⁷⁷Sr in the p3/2–f5/2–p1/2 shell model with a quadrupole force

⁷⁷Sr is modelled as ten protons and eleven neutrons outside an inert ⁵⁶Ni core, in the finite basis of the orbits 1p3/2, 0f5/2 and 1p1/2 at ε = 0, 0.8 and 1.1 MeV. They interact only through the force −0.05 MeV·(r₁r₂/b²)² P₂(cos θ₁₂) between distinct nucleons, for oscillator orbitals of length b. Bound the ground-state energy E, the lowest of 128 levels.

Bounds are rounded outwards (lower ones down, upper ones up). Gaps come from the printed numbers.

Diagonal elements of the interaction V, in MeV:
p3/2–p3/2, J = 0…3: −0.203, −0.041, 0.121, −0.041
p3/2–f5/2, J = 1…4: −0.174, 0.050, 0.101, −0.075 (T = 0) and −0.150, −0.004, 0.154, −0.041 (T = 1)
p3/2–p1/2, J = 1, 2: −0.203, −0.041 (T = 0) and 0.203, 0.041 (T = 1)
f5/2–f5/2, J = 0…5: −0.231, −0.152, −0.023, 0.096, 0.116, −0.083
f5/2–p1/2, J = 2, 3: 0.028, −0.140 (T = 0) and −0.028, 0.140 (T = 1)
p1/2–p1/2, J = 0, 1: 0, 0
Between J = 0 pairs in p3/2, f5/2, p1/2, V ≈ [−0.203, −0.049, −0.286; −0.049, −0.231, −0.242; −0.286, −0.242, 0].

Average over all determinants of protons (p3/2)⁴ (f5/2)⁶, neutrons (p3/2)⁴ (f5/2)⁶ (p1/2)¹. Pair counts times means of the unrounded V, isospin 0 then 1, are 10·(−0.0405) + 18·0.0675 for p3/2–p3/2, 24·(−0.0100) + 72·0.0100 for p3/2–f5/2, 2·(−0.1013) + 6·0.1013 for p3/2–p1/2, 21·(−0.0331) + 45·0.0463 for f5/2–f5/2 and 3·(−0.0700) + 9·0.0700 for f5/2–p1/2. With Σε = 10.7, this centroid gives E ≤ 14.21.

H is the sum over 210 pairs of V + (ε₁ + ε₂)/20, whose lowest eigenvalues, with their (J, T), are at least −0.473 (0, 1), −0.459 (1, 0), −0.377 (1, 0), −0.322 (2, 0) and −0.305 (2, 1). So E ≥ 210·(−0.473) ≥ −99.33. By Sasaki's bound one pair state holds at most (21 − 1)/2 = 10 pairs, so filling the multiplets gives E ≥ 30·(−0.473) + 30·(−0.459) + 30·(−0.377) + 50·(−0.322) + 70·(−0.305) ≥ −76.72.

Minimizing ⟨H⟩ over two-body density matrices that obey necessary conditions gives a lower bound. Coupled to good angular momentum, the matrix has 63 entries, with ⟨T²⟩ ≥ 3/4. D, Q and G require ⟨O†O⟩ ≥ 0 for O = aa, a†a† and a†a, and T1 and T2 require ⟨O†O + OO†⟩ ≥ 0 for a†a†a† and a†a†a, in blocks labelled by the rank and isospin of O. Where a row's optimum clearly violates a block not yet imposed, one is named.
conditions | blocks, largest size | E ≥ | gap | violated eigenvalue | time
D | 10, 5 | −99.1617 | 40550% | G(1, 0): −29 | 20 ms
DQ | 20, 5 | 13.7366 | 70% | G(1, 0): −0.10 | 40 ms
DG | 22, 8 | 12.3465 | 568% | Q(3, 0): −0.12 | 60 ms
DQG | 32, 8 | 13.9215 | 3.4% | T1(5/2, 1/2): −0.014 | 70 ms
+T1 | 45, 22 | 13.9215 | 3.4% | T2(5/2, 1/2): −0.0022 | 0.2 s
+T2 | 60, 66 | 13.9246 | 2.3% | – | 1 s
From above, Hartree–Fock (80 ms) gives 14.2036 and diagonalization (128 states, 50 ms) gives 13.9311. So 13.9246 ≤ E ≤ 13.9311 MeV, with the lower bound from the +T2 row, whose own certificate isn't printed. Gaps to that upper bound are shares of 0.2789 MeV, the trial state's gain below the centroid.

Of DQG's 12 G blocks, these matter most. Listed, from unrounded values, are the lowest eigenvalue at the DQ optimum, the MeV lost if the block is dropped, its squares' value in the trial state, and the main transitions in its leading square.
block | eigenvalue | loss | value | transitions
(2, 0) | −0.07 | 0.017 | 0.01 | 61% p1/2→p3/2, 34% p1/2→f5/2
(1, 0) | −0.10 | 0.010 | 0.002 | 49% p3/2→p3/2, 40% f5/2→f5/2, 8% f5/2→p3/2

The orbits' occupations (uncertified), and the number of pairs in the fullest J = 0 isotriplet, with I the total spin:
optimum | p3/2 | f5/2 | p1/2 | pairs | ⟨I²⟩
DQ | 7.87 | 11.63 | 1.50 | 3.44 | −3.8
DQG | 7.91 | 11.71 | 1.38 | 3.07 | 0.3
+T1 | 7.91 | 11.71 | 1.38 | 3.06 | 0.4
+T2 | 7.91 | 11.72 | 1.37 | 3.06 | 0.3
Hartree–Fock | 8.00 | 12.00 | 1.00 | 3.00 | 0.8
diagonalization | 7.91 | 11.74 | 1.36 | 3.02 | 0.8
The +T2 optimum is still no state, as an odd number of nucleons has ⟨I²⟩ ≥ 3/4.

Neighbouring nuclei, with the same H, have these two lower bounds and upper bound:
nucleus | DQG | +T2, proton number fixed exactly | E ≤
⁷⁵Sr | 9.85 | 10.26 | 10.48
⁷⁶Sr | 11.58 | 11.60 | 11.61
⁷⁷Sr | 13.92 | 13.93 | 13.94
For ⁷⁷Sr itself, fixing the proton number sharpens the result to E ≥ 13.93 MeV. Removing a neutron from ⁷⁷Sr changes E by −2.34 to −2.32 MeV.